Frustrating spins 1/2 on a triangle with a dangling site

All 4 sites have spin s = 1/2. H = Σ J Sᵢ·Sⱼ over 4 bonds:
J = 1 on 1–2, 2–3
J = −1 on 3–4
J = x on 1–3
As x rises from 0, bound the first point x* at which the ground state's total spin changes.

Bounds are rounded outwards (lower ones down, upper ones up), and the intercepts and slopes of the states' lines are rounded up. Percentages come from the printed bounds.

Write H = A + xB. For x ≤ 0, Lieb–Mattis applies to the sublattices {1,3,4} and {2}, of spins 3×1/2 = 3/2 and 1/2, so S = 1. Let E be the lowest energy with S = 1, and F that of the other 2 sectors. Certified diagonalization (<0.1 s) gives, at x = 0:
S | multiplets | energy ≥ | slope ⟨B⟩ ≤
0 | 2 | −0.751 | 0.001
1 | 3 | −1.202 | 0.243
2 | 1 | 0.249 | 0.251

Split B into solvable pieces:
  S₁·S₃ ≥ −(1/2)×(1/2 + 1) = −0.75
So B ≥ −0.75. By Weyl, F ≥ −0.751 − 0.75x while E's state at x = 0 gives E ≤ −1.201 + 0.243x, so x* ≥ 0.45/0.993 ≥ 0.453.

E and F are concave, so they lie above their chords and below their states' lines ⟨A⟩ + x⟨B⟩. The spin holds while one of E's lines is under F's chords, and has changed once one of F's lines is under E's chords. A coarse scan first finds the spin changed at x = 1.5, so start there.
x = 1.5: E ≥ −1.22 with line −0.214 − 0.669x, and F ≥ −1.287 (S = 0) with line −0.344 − 0.627x.
  −1.201 + 0.243x minus F's chord is −0.45 at 0 and 0.4505 at 1.5, so x* ≥ 1.5×0.45/0.9005 ≥ 0.74.
  −0.344 − 0.627x minus E's chord is 0.858 at 0 and −0.0645 at 1.5, so x* ≤ 1.5×0.858/0.9225 ≤ 1.40.
x = 1: E ≥ −1.001 with line −0.999 + 0.001x, and F ≥ −1.001 (S = 0) with line −0.499 − 0.499x.
  −0.999 + 0.001x minus F's chord is −0.248 at 0 and 0.003 at 1, so x* ≥ 1×0.248/0.251 ≥ 0.988.
  −0.499 − 0.499x minus E's chord is 0.003 at 1 and −0.0275 at 1.5, so x* ≤ 1 + 0.5×0.003/0.0305 ≤ 1.050.
x = 0.995: E ≥ −1.0001 with line −1.0079 + 0.008x, and F ≥ −0.9976 (S = 0) with line −0.5018 − 0.4981x.
  [0, 0.995] is safe: at worst, at 0.995, −0.999 < −0.998.
  −1.0079 + 0.008x minus F's chord is −0.00234 at 0.995 and 0.0011 at 1, so x* ≥ 0.995 + 0.005×0.00234/0.00344 ≥ 0.998.
  −0.5018 − 0.4981x minus E's chord is 0.0011 at 1 and −0.02895 at 1.5, so x* ≤ 1 + 0.5×0.0011/0.03005 ≤ 1.019.
x = 0.999: E ≥ −1.0001 with line −1.0016 + 0.0017x, and F ≥ −0.9996 (S = 0) with line −0.5003 − 0.4996x.
  [0.995, 0.999] is safe: at worst, at 0.999, −0.9999 < −0.9996.
  −1.0079 + 0.008x minus F's chord is −0.000308 at 0.999 and 0.0011 at 1, so x* ≥ 0.999 + 0.001×0.000308/0.001408 ≥ 0.999.
  −0.5003 − 0.4996x minus E's chord is 0.0011 at 1 and −0.0297 at 1.5, so x* ≤ 1 + 0.5×0.0011/0.0308 ≤ 1.018.
x = 0.9996: E ≥ −1.0001 with line −1.0006 + 0.0007x, and F ≥ −0.9999 (S = 0) with line −0.5001 − 0.4998x.
  [0.999, 0.9996] is safe: at worst, at 0.9996, −0.999903 < −0.999900.
  −1.0079 + 0.008x minus F's chord is −0.0000032 at 0.9996 and 0.0011 at 1, so x* ≥ 0.9996 + 0.0004×0.0000032/0.0011032 ≥ 0.9996.
x = 0.9998: E ≥ −1.0001 with line −1.0003 + 0.0004x, and F ≥ −1 (S = 0) with line −0.5 − 0.4999x. That moves neither bound at this precision.
x = 0.9997: E ≥ −1.0001 with line −1.0004 + 0.0005x, and F ≥ −0.9999 (S = 0) with line −0.5001 − 0.4998x.
  [0.9996, 0.9997] is safe: at worst, at 0.9997, −0.999902 < −0.999900.
  −1.0079 + 0.008x minus F's chord is −0.0000024 at 0.9997 and 0.0000984 at 0.9998, so x* ≥ 0.9997 + 0.0001×0.0000024/0.0001008 ≥ 0.9997.

So 0.9997 ≤ x* ≤ 1.018. The width is 1.8% of the lower end, and Weyl's bound reached 45% of that end. To first order in x, S = 0 would cross at (−0.751 + 1.202)/(0.243 − 0.001) ≈ 1.86. Classical spins start to cant near 0.500. Further diagonalization finds a ground state with S = 0 at x = 1.02, 1.5, 2, 3, 5 and 10.